Density-matrix bounds for phosphine oxide (H₃PO) as its P–H bonds stretch, (6e, 6o)

The model geometry is C3v, with these bond lengths in Å: P–O 1.49; each P–H 1.42. Angle: H1–P–H2 100°. From there P–H1, P–H2 and P–H3 are set to r = 1.2, 1.42, 1.7, 2.1, 2.4, 2.8 and 3.5 Å, the pieces moving rigidly. At each point H is the Coulomb Hamiltonian of 6 electrons in the 6 natural orbitals of a ¹A′ CASSCF/cc-pVDZ solution, with 10 inner orbitals (8 a′, 2 a″) kept full. This finite model is defined by its integrals in double precision, and its lower bounds say nothing about the continuum.

Orbitals at 1.42 Å (Cs labels; main atomic weights):
1 (a′): σ(P–H); H 1s 40%, P 3s 36%
2 (a′): σ(P–H1); H1 1s 39%, P 3p 35%
3 (a″): σ(P–H2, P–H3); H2/H3 1s 59%, P 3p 35%
4 (a′): σ*(P–H); H 1s 56%, P 3s 33%
5 (a′): σ*(P–H1); P 3p 43%, H1 1s 26%, non-valence 13%
6 (a″): σ*(P–H2, P–H3); P 3p 43%, H2/H3 1s 39%, non-valence 13%

E(r) is H's lowest singlet eigenvalue, in millihartree (mEh) from −417.321 hartree. The correlation energy will mean its depth below the restricted Hartree–Fock solution of H that is reached from Φ, the closed-shell determinant of these orbitals with most weight in that state. How do the lower bounds hold up along this path, and do MP2 or coupled cluster fall below them?

Energy bounds are rounded outwards (lower ones down, upper ones up), and MP2, CCSD and CCSD(T) energies towards E. The bounds' gaps, and the percentages that follow, come from the printed numbers.

⟨H⟩ is linear in the one- and two-electron density matrices (the moments), so its minimum under conditions that every state obeys is a lower bound, here certified in interval arithmetic. The minimizing moments are called the optimum. With annihilators a, occupations n = a†a and their total N, ⟨B†B⟩ ≥ 0 for any linear combination B of monomials aa (D), a†a† (Q) or a†a (G). For aaa (T1) or a†aa (T2), the three-electron terms cancel in ⟨B†B + BB†⟩ ≥ 0. The moments are spin-invariant, and obey the sum rules ⟨X(N − 6)⟩ = ⟨XS_z⟩ = 0 for X = 1 or a†a.

Full CI gives the trial state Ψ (¹A′), which is numerically exact, so the gaps below are the lower bounds' own slack.
r | natural occupations | weight of Φ | correlation energy | E ≤
1.2 Å | 1.99 1.99 1.99 0.01 0.01 0.01 | 0.98 | 32.5 | 50.472
1.42 Å | 1.99 1.98 1.98 0.03 0.02 0.02 | 0.97 | 45.1 | −45.345
1.7 Å | 1.97 1.95 1.95 0.07 0.03 0.03 | 0.93 | 68.1 | 6.836
2.1 Å | 1.95 1.82 1.82 0.24 0.08 0.08 | 0.80 | 118 | 138.101
2.4 Å | 1.95 1.61 1.61 0.54 0.15 0.15 | 0.62 | 175 | 202.448
2.8 Å | 1.97 1.32 1.32 0.83 0.28 0.28 | 0.40 | 259 | 237.143
3.5 Å | 1.97 1.23 1.01 0.99 0.77 0.03 | 0.25 | 390 | 248.377

Lower bounds, with each gap as a share of the correlation energy:
r | DQ | DQG | DQG+T1 | DQG+T1+T2
1.2 Å | 14.0 (112%) | 44.50 (18%) | 49.993 (1.5%) | 50.449 (0.071%)
1.42 Å | −95.6 (111%) | −49.46 (9.1%) | −45.684 (0.75%) | −45.364 (0.042%)
1.7 Å | −73.9 (119%) | 1.06 (8.5%) | 6.168 (0.98%) | 6.774 (0.091%)
2.1 Å | −1.2 (118%) | 127.43 (9.0%) | 136.153 (1.7%) | 137.741 (0.31%)
2.4 Å | −83 (163%) | 189.11 (7.6%) | 199.74 (1.5%) | 201.879 (0.33%)
2.8 Å | −147 (148%) | 228.02 (3.5%) | 235.166 (0.76%) | 236.718 (0.16%)
3.5 Å | −177 (109%) | 245.50 (0.74%) | 248.212 (0.042%) | 248.343 (0.0087%)
mean seconds | 0.08 | 0.2 | 0.3 | 1.1

Next is the DQG optimum, uncertified. An eigenvalue is the least value of a condition's mean square over B with coefficients of norm 1 (– if above −10⁻⁵). At 3.5 Å another singlet is so close that the optimum may resemble a mixture of states.
r | DQG gap | largest difference from Ψ's occupations | T1 eigenvalue | T2 eigenvalue | gap closed by T1
1.2 Å | 5.972 | 0.0036 | −0.0043 | −0.0059 | 92%
1.42 Å | 4.115 | 0.0028 | −0.0039 | −0.0060 | 92%
1.7 Å | 5.776 | 0.0058 | −0.0083 | −0.013 | 88%
2.1 Å | 10.671 | 0.017 | −0.021 | −0.030 | 82%
2.4 Å | 13.338 | 0.028 | −0.025 | −0.034 | 80%
2.8 Å | 9.123 | 0.043 | −0.026 | −0.032 | 78%
3.5 Å | 2.877 | 0.023 | −0.020 | −0.036 | 94%

At 1.42 Å, Ψ has the leading weights |222000⟩ 0.971, |112110⟩ 0.0044, |121101⟩ 0.0044 (digits are occupations of that point's natural orbitals, in order). The DQG optimum violates T1, for example on orbitals 1 [σ(P–H)], 2 [σ(P–H1)], 4 [σ*(P–H)], 5 [σ*(P–H1)] and 6 [σ*(P–H2, P–H3)]. Take B₁ = a₆↑a₄↑a₂↓ and B₂ = a₆↑a₅↑a₁↓ (braces are anticommutators).
rounded mean of | Ψ | DQG
{B₁†, B₁} = n₂↓n₄↑n₆↑ + (1−n₂↓)(1−n₄↑)(1−n₆↑) = 1 − n₂↓ − n₄↑ − n₆↑ + n₂↓n₄↑ + n₂↓n₆↑ + n₄↑n₆↑ | 0.0051 | 0.0045
{B₂†, B₂} = n₁↓n₅↑n₆↑ + (1−n₁↓)(1−n₅↑)(1−n₆↑) | 0.0032 | 0.0005
{B₁†, B₂} = [n₆↑ + (1−n₆↑)]a†₂↓a†₄↑a₅↑a₁↓ = a†₂↓a†₄↑a₅↑a₁↓ | 0.0032 | 0.0031
In the last column the cross term's size exceeds the Cauchy–Schwarz limit √(0.0045×0.0005) = 0.0015. For B = B₁ − 2B₂, ⟨B†B + BB†⟩ = 0.0045 + 4×0.0005 − 4×0.0031 = −0.0059, against 0.0051 in Ψ. Alone, this 2×2 block gives E ≥ −49.32, closing 3.4% of the gap.

That optimum also violates T2, for example on orbitals 1 [σ(P–H)], 4 [σ*(P–H)] and 5 [σ*(P–H1)]. Take B₁ = a†₁↓a₄↑a₁↑ and B₂ = a†₅↓a₅↑a₄↑.
rounded mean of | Ψ | DQG
{B₁†, B₁} = n₁↑(1−n₁↓)n₄↑ + (1−n₁↑)n₁↓(1−n₄↑) = n₁↓ − n₁↑n₁↓ + n₁↑n₄↑ − n₁↓n₄↑ | 0.0037 | 0.0003
{B₂†, B₂} = n₄↑n₅↑(1−n₅↓) + (1−n₄↑)(1−n₅↑)n₅↓ | 0.0011 | 0.0003
{B₁†, B₂} = −[n₄↑ + (1−n₄↑)]a†₁↑a†₅↓a₅↑a₁↓ = −a†₁↑a†₅↓a₅↑a₁↓ | −0.0004 | −0.0013
In the last column the cross term's size exceeds the Cauchy–Schwarz limit √(0.0003×0.0003) = 0.0003. For B = B₁ + B₂, ⟨B†B + BB†⟩ = 0.0003 + 0.0003 − 2×0.0013 = −0.0020, against 0.0040 in Ψ. Alone, this 2×2 block gives E ≥ −49.39, closing 1.7% of the gap.

At 2.4 Å, where the DQG gap is largest in mEh, Ψ has the leading weights |222000⟩ 0.617, |202200⟩ 0.079, |220200⟩ 0.079. The DQG optimum violates T1, for example on orbitals 1 [on P], 2 [σ(P–H1)], 3 [σ(P–H2, P–H3)], 5 [σ*(P–H1)] and 6 [mixed]. Take B₁ = a₆↑a₃↑a₁↓ and B₂ = a₅↑a₂↑a₁↓.
rounded mean of | Ψ | DQG
{B₁†, B₁} = n₁↓n₃↑n₆↑ + (1−n₁↓)(1−n₃↑)(1−n₆↑) = 1 − n₁↓ − n₃↑ − n₆↑ + n₁↓n₃↑ + n₁↓n₆↑ + n₃↑n₆↑ | 0.022 | 0.007
{B₂†, B₂} = n₁↓n₂↑n₅↑ + (1−n₁↓)(1−n₂↑)(1−n₅↑) | 0.022 | 0.007
{B₁†, B₂} = [n₁↓ + (1−n₁↓)]a†₃↑a†₆↑a₅↑a₂↑ = a†₃↑a†₆↑a₅↑a₂↑ | −0.017 | −0.016
In the last column the cross term's size exceeds the Cauchy–Schwarz limit √(0.007×0.007) = 0.007. For B = B₁ + B₂, ⟨B†B + BB†⟩ = 0.007 + 0.007 − 2×0.016 = −0.018, against 0.010 in Ψ. Alone, this 2×2 block gives E ≥ 189.72, closing 4.6% of the gap.

That optimum also violates T2, for example on orbitals 1 [on P] and 4 [σ*(P–H)]. For B = a†₁↓a₄↑a₁↑, {B†, B} = n₁↑(1−n₁↓)n₄↑ + (1−n₁↑)n₁↓(1−n₄↑) = n₁↓ − n₁↑n₁↓ + n₁↑n₄↑ − n₁↓n₄↑ has the mean 0.008 in Ψ, but −0.007 in that optimum. Alone, this inequality gives E ≥ 189.36, closing 1.9% of the gap.

At 3.5 Å, Ψ has the leading weights |222000⟩ 0.246, |220200⟩ 0.241, |211110⟩ 0.236. The DQG optimum violates T1, for example on orbitals 1 [on P], 5 [σ*(P–H2, P–H3)] and 6 [π*(P–O)]. For B = a₆↑a₅↓a₁↑, {B†, B} = n₁↑n₅↓n₆↑ + (1−n₁↑)(1−n₅↓)(1−n₆↑) = 1 − n₁↑ − n₅↓ − n₆↑ + n₁↑n₅↓ + n₁↑n₆↑ + n₅↓n₆↑ has the mean 0.001 in Ψ, but −0.004 in that optimum. Alone, this inequality, the better of two tried, gives E ≥ 245.57, closing 2.4% of the gap.

MP2, CCSD (iterated from the CISD amplitudes) and CCSD(T) are floating-point values for the same H, on the restricted Hartree–Fock solution that Φ relaxes to. A value below a lower bound is marked with the first rung that shows it. A – means that the method was not run, the reference being too poor, or did not converge. Unmarked values lie above E.
r | HOMO–LUMO gap (hartree) | MP2 | CCSD | CCSD(T)
1.2 Å | 1.33 | 59.8 | 50.578 | 50.501
1.42 Å | 1.00 | −30.2 | −45.228 | −45.302
1.7 Å | 0.68 | 33.0 | 7.34 | 7.04
2.1 Å | 0.40 | 192.0 | 141.9 | 139.72
2.4 Å | 0.28 | 289.1 | 216.7 | 207.9
2.8 Å | 0.19 | 359.9 | – | –
3.5 Å | 0.11 | 346.1 | 174.8 < DQG | 119.8 < DQG
CCSD is below this H's exact energy at 3.5 Å, by at least 248.343 − 174.8 = 73.543 mEh (19% of the correlation energy). CCSD(T) is below this H's exact energy at 3.5 Å, by at least 248.343 − 119.8 = 128.543 mEh (33% of the correlation energy).

One point's lower bound and another's upper bound enclose E(3.5 Å) − E(1.42 Å), which the trial energies put at 293.722.
conditions | at least | at most | width over that
DQG | 245.50 − (−45.345) = 290.845 | 248.377 − (−49.46) = 297.837 | 2.4%
DQG+T1 | 248.212 − (−45.345) = 293.557 | 248.377 − (−45.684) = 294.061 | 0.17%
DQG+T1+T2 | 248.343 − (−45.345) = 293.688 | 248.377 − (−45.364) = 293.741 | 0.018%
DQG proves that 1.42 Å is the lowest of these points in this orbital space, whereas DQ cannot rule out 1.7 Å, 2.4 Å, 2.8 Å or 3.5 Å.